Saturation field of competing exchange on the breathing kagome lattice, J = (−1, 0.8)

Spins 1/2 sit on the infinite breathing kagome lattice. Its 2D cell has three sites (A1 to A3), and A2(1,−1) is A2 shifted by (1,−1) cells. Each cell's six bonds form two symmetry classes:
class 1, J₁ = −1: A1–A2, A1–A3, A2–A3 (making triangles)
class 2, J₂ = 0.8: A1–A2(1,−1), A1–A3(0,−1), A2–A3(−1,0) (making triangles)
H = Σ J Sᵢ·Sⱼ − h Σ Sᶻᵢ counts each bond once, with ħ = 1. Bound h*, the least h at which the fully polarized state is a ground state.

Bounds are rounded outwards (lower ones down, upper ones up), and a tiny safety margin can shift even round values. Gaps come from the printed bounds.

Let p₁, p₂ average the singlet projector Π = 1/4 − S·S by class, and n average ν = 1/2 − Sᶻ. A cell's energy exceeds the polarized state's by 3p₁ − 2.4 p₂ + 3hn. Since 0 ≤ Πᵢⱼ ≤ νᵢ + νⱼ, and the antiferromagnetic couplings sum to 1.6 at A1, h* ≤ 1.6.

Give a magnon, or one flipped spin, the amplitudes u = 4, 3, 3 on A1, A2, A3, changing sign with each step along the second axis. A bond's Π is then (Δu)²/2, and by class Σ(Δu)² is 2 × 1² = 2 and 2 × 7² = 98. So h* ≥ (−2 + 0.8 × 98)/(2 × 34) = 191/170 > 1.123.

This optimized state lies below the polarized one for h under its entry, by interval arithmetic.
state | h* ≥
one magnon, with Bloch phases (120°, −120°) per cell | 1.199
A search for compact bound states of two, three or four magnons found none that beats one magnon.

Spread the coefficients of 3p₁ − 2.4 p₂ + 3hn over a cluster to make an operator W, perhaps with added terms whose weights cancel over equivalent places. If W ≥ 0, then summing its symmetry copies shows that no state lies below the polarized one, so h* ≤ h. Here is one of 12 clusters tried with tuned weights, the best trade-off of bound and simplicity in its size range:
I, A1 with its four neighbours: A1, A2, A3, A3(0,−1), A2(1,−1)
The table has the best h at which a search by Newton's method certified each, to 0.001, with the number of free weights in brackets.
cluster | sites | equal weights | tuned weights | added pair terms | added three-site terms | gap relative to 1.199 | seconds
I | 5 | 2.001 | 1.201 (4) | 1.201 (8) | 1.201 (10) | 0.17% | 0.4

At h = 1.21, number the sites of I from 1 to 5 and share out these weights evenly:
Π, class 1, total 3: 2.1 over 1–2, 1–3; 0.9 over 2–3
Π, class 2, total −2.4: −1.6 over 1–4, 1–5; −0.8 over 4–5
ν, total 3.63: 1.2 over 1; 0 over 2, 3; 2.43 over 4, 5
With 1 to 5 flipped spins, W's lowest levels are 0.0021, 0.067, 0.18, 1.2, 3.6. Interval Cholesky factorization proves W ≥ 0.0021 outside the polarized state, where it vanishes, so h* ≤ 1.21. The table's 1.201 comes from a separate certificate at that h, with the weights tuned to seven decimals.

The best upper bound is the table's entry for I with tuned weights, whose certificate isn't printed. So 1.199 ≤ h* ≤ 1.201. The two sides are only 0.002 apart.